Weighted clusters for the spin-1 bilinear-biquadratic model on the stacked honeycomb lattice, J = (1, 1), b = 0.2

Spins 1 sit on the infinite stacked honeycomb lattice (identical layers directly above each other). Its 3D cell has two sites (A1, A2), and A2(−1,0,0) is A2 shifted by (−1,0,0) cells. Each cell's five bonds form two symmetry classes:
class 1, J₁ = 1: A1–A2, A1–A2(−1,0,0), A1–A2(0,−1,0) (in a layer, making sheets)
class 2, J₂ = 1: A1–A1(0,0,1), A2–A2(0,0,1) (between layers, making chains)
H = Σ J [Sᵢ·Sⱼ + b (Sᵢ·Sⱼ)²] counts each bond once, with b = 0.2 and ħ = 1. Bound the ground-state energy per site, e.

Bounds are rounded outwards (lower ones down, upper ones up), and a tiny safety margin can shift even round values. Gaps and percentages come from the printed numbers.

Let c₁, c₂ be the means of ⟨S·S⟩ over each class and q₁, q₂ those of ⟨(S·S)²⟩ over each class. Then e = 1.5 c₁ + c₂ + 0.3 q₁ + 0.2 q₂. One bond has S·S = −2, −1, 1 at total spin 0, 1, 2, with levels −1.2, −0.8, 1.2. Term by term, e ≥ −(5/2) × 1.2 = −3.0000.

Any state bounds e from above. These repeat a unit along the given cell vectors, perhaps with commuting or disjoint gates on top, so that interval arithmetic can evaluate them on the infinite lattice.
optimized unit | repeated by | e ≤
four unentangled spins | (1,0,0) (0,1,0) (0,0,2) | −1.5 + 10⁻⁶
two 10-site clusters | (2,−1,−2) (1,0,2) (1,−2,0) | −1.6185
two 10-site clusters joined by six 3-site and one 2-site gate | (2,−1,−2) (1,0,2) (1,−2,0) | −1.6876

For Anderson's cluster bound, spread one cell's total couplings, 3 for c₁, 2 for c₂, 0.6 for q₁ and 0.4 for q₂, over the matching terms in a cluster, to make an operator W. Averaged over its symmetry copies, ⟨W⟩ = 2e in the ground state, so e ≥ λ/2 for its lowest eigenvalue λ. The weights can be tuned, and other terms added with weights that cancel over equivalent places, since neither changes that average. These are six of 27 clusters tried with tuned weights, each the best trade-off of bound and simplicity in its size range, except V, picked as a weaker contrast:
I, a class-2 bond with two of its eight neighbours: A1, A1(0,0,1), A2(−1,0,0), A2(0,−1,0)
II, A1 with four of its five neighbours: A1, A2(−1,0,0), A2(0,−1,0), A1(0,0,1), A1(0,0,−1)
III, A1 with its five neighbours: A1, A1(0,0,1), A1(0,0,−1), A2, A2(−1,0,0), A2(0,−1,0)
IV, A1 with its five neighbours and two further sites: A1, A1(0,0,1), A1(0,0,−1), A1(0,0,2), A1(0,0,−2), A2, A2(−1,0,0), A2(0,−1,0)
V, a class-2 bond with six of its eight neighbours: A1, A1(0,0,1), A2, A2(−1,0,0), A2(0,−1,0), A2(0,0,1), A2(−1,0,1), A2(0,−1,1)
VI, a class-2 bond with its eight neighbours: A1, A1(0,0,1), A1(0,0,−1), A1(0,0,2), A2, A2(−1,0,0), A2(0,−1,0), A2(0,0,1), A2(−1,0,1), A2(0,−1,1)

The table has certified lower bounds on e, with the number of free weights in brackets. The gap is from a row's best bound to the best trial state's energy, relative to 2.3543, that state's depth below the infinite-temperature energy 2/3.
cluster | sites | bonds by class | equal weights | tuned weights | added pair terms | added four-site terms | gap | seconds
I | 4 | 2+1 | −2.1668 | none free | none free | none free | 20% | <0.1
II | 5 | 2+2 | −2.0155 | none free | none free | none free | 14% | <0.1
III | 6 | 3+2 | −1.9025 | none free | none free | none free | 9.1% | 0.1
IV | 8 | 3+4 | −2.0389 | −1.9016 (2) | −1.9011 (4) | none free | 9.1% | 0.7
V | 8 | 6+4 | −2.1206 | −2.0260 (2) | none free | none free | 14% | 0.6
VI | 10 | 6+6 | −1.9878 | −1.8995 (4) | −1.8982 (6) | not run | 8.9% | 8
On VI, tuned weights close 29% of the gap from −1.9878 and added pair terms 0.43%. The 6 sites of III beat the 8 of V by 0.1235.

Number the sites of III from 1 to 6. Equal weights put 1 for c₁ on 1–4, 1–5, 1–6; 1 for c₂ on 1–2, 1–3; 0.2 for q₁ on 1–4, 1–5, 1–6; 0.2 for q₂ on 1–2, 1–3. For total Sᶻ = 2, 3, 4, 5, 6, W's lowest levels are −3.8050, −3.8050, −3.8050, 0.0000, 6.0000, and no other sector goes below the least of them. Interval Cholesky factorization proves W ≥ −3.8050, so e ≥ −1.9025.

The best lower bound is the table's entry for VI with added pair terms, whose certificate isn't printed. So −1.8982 ≤ e ≤ −1.6876, which is 0.1876 to 0.3982 below the unentangled state's −1.5. Diagonalizing 10 sites with periods (1,0,1) (1,−1,−2) (0,1,−2) gives an uncertified −1.2203, which the upper bound rules out for the infinite lattice.
uncertified mean | optimum of cluster VI | best trial state | difference × coefficient in e
c₁ | −1.1964 | −1.0760 | 0.1806
c₂ | −1.1950 | −1.1117 | 0.0833
q₁ | 2.1817 | 2.0627 | −0.0357
q₂ | 2.1842 | 2.0965 | −0.0175
The last column adds up to 0.2107, which differs from cluster VI's gap of 0.2106 owing to rounding.

Retuning cluster IV, without added terms, at other values of b gives these bounds, beside its uncertified means:
b | e ≥ | c₁ | c₂ | q₁ | q₂
−0.4 | −5.2595 | −1.19 | −1.18 | 2.30 | 2.27
−0.2 | −4.1215 | −1.20 | −1.19 | 2.27 | 2.25
0 | −3.0001 | −1.20 | −1.20 | 2.22 | 2.22
0.4 | −0.8366 | −1.17 | −1.16 | 2.08 | 2.09
0.6 | 0.1605 | −0.84 | −0.85 | 1.40 | 1.69
1 | 1.4999 | −0.62 | −0.43 | 1.12 | 1.18
Used as a trial state at another b, the original ground state has energy e + (1.5 q₁ + q₂)(b − 0.2), which can't be below that row's bound. Since e ≤ −1.6876, b = 0.6 gives 1.5 q₁ + q₂ ≥ (0.1605 + 1.6876)/0.4 ≥ 4.620 and b = −0.4 gives 1.5 q₁ + q₂ ≤ (−5.2595 + 1.6876)/(−0.6) ≤ 5.954.